Frustrating spins 7/2 on a fan of 3 triangles

All 5 sites have spin s = 7/2. H = Σ J Sᵢ·Sⱼ over 7 bonds:
J = 4 on 1–2, 3–4
J = 1 on 1–5, 4–5
J = x on 2–3, 2–5, 3–5
As x rises from 0, bound the first point x* at which the ground state's total spin changes.

Bounds are rounded outwards (lower ones down, upper ones up), and the intercepts and slopes of the states' lines are rounded up. Percentages come from the printed bounds.

Write H = A + xB. For x ≤ 0, Lieb–Mattis applies to the sublattices {1,4} and {2,3,5}, of spins 2×7/2 = 7 and 3×7/2 = 21/2, so S = 7/2. Let E be the lowest energy with S = 7/2, and F that of the other 17 sectors. Certified diagonalization (0.2 s) gives, at x = 0:
S | multiplets | energy ≥ | slope ⟨B⟩ ≤
1/2 | 80 | −123.778 | −4.048
3/2 | 154 | −131.452 | 4.464
5/2 | 216 | −138.083 | 15.845
7/2 | 260 | −143.773 | 30.464
9/2 | 280 | −136.182 | 30.700
11/2 | 280 | −127.039 | 30.327
13/2 | 264 | −116.150 | 30.460
The 11 sectors left out have energy ≥ −103.639.

Split B into solvable pieces, with S(…) summing spins:
  0.5 S(2,3,5)² ≥ 0.5×(1/2)×(3/2) = 0.375
Subtract the squares' s(s+1) terms, 1.5×15.75 = 23.625. So B ≥ 0.375 − 23.625 = −23.25. By Weyl, F ≥ −138.083 − 23.25x while E's state at x = 0 gives E ≤ −143.772 + 30.464x, so x* ≥ 5.689/53.714 ≥ 0.105.

E and F are concave, so they lie above their chords and below their states' lines ⟨A⟩ + x⟨B⟩. The spin holds while one of E's lines is under F's chords, and has changed once one of F's lines is under E's chords. A coarse scan first finds the spin changed at x = 0.5, so start there.
x = 0.5: E ≥ −131.606 with line −137.706 + 12.201x, and F ≥ −132.87 (S = 5/2) with line −134.449 + 3.161x.
  −143.772 + 30.464x minus F's chord is −5.689 at 0 and 4.33 at 0.5, so x* ≥ 0.5×5.689/10.019 ≥ 0.28.
  −134.449 + 3.161x minus E's chord is 9.324 at 0 and −1.2625 at 0.5, so x* ≤ 0.5×9.324/10.5865 ≤ 0.45.
x = 0.4: E ≥ −133.2 with line −140.93 + 19.327x, and F ≥ −133.357 (S = 5/2) with line −135.975 + 6.547x.
  −140.93 + 19.327x minus F's chord is −2.847 at 0 and 0.1578 at 0.4, so x* ≥ 0.4×2.847/3.0048 ≥ 0.378.
  −135.975 + 6.547x minus E's chord is 7.798 at 0 and −0.1562 at 0.4, so x* ≤ 0.4×7.798/7.9542 ≤ 0.393.
x = 0.385: E ≥ −133.4962 with line −141.2713 + 20.1954x, and F ≥ −133.4586 (S = 5/2) with line −136.165 + 7.0299x.
  [0, 0.385] is safe: at worst, at 0.385, −133.496 < −133.459.
  −141.2713 + 20.1954x minus F's chord is −0.037471 at 0.385 and 0.16386 at 0.4, so x* ≥ 0.385 + 0.015×0.037471/0.201331 ≥ 0.3877.
  −136.165 + 7.0299x minus E's chord is 0.0377115 at 0.385 and −0.15304 at 0.4, so x* ≤ 0.385 + 0.015×0.0377115/0.1907515 ≤ 0.3880.

So 0.3877 ≤ x* ≤ 0.3880. The width is 0.077% of the lower end, and Weyl's bound reached 27% of that end. To first order in x, S = 5/2 would cross at (−138.083 + 143.773)/(30.464 − 15.845) ≈ 0.389. Classical spins start to cant near 0.267. Further diagonalization finds a ground state with S = 5/2 at x = 0.389, 0.5 and 1; S = 3/2 at x = 1.5, 2, 3, 5 and 10.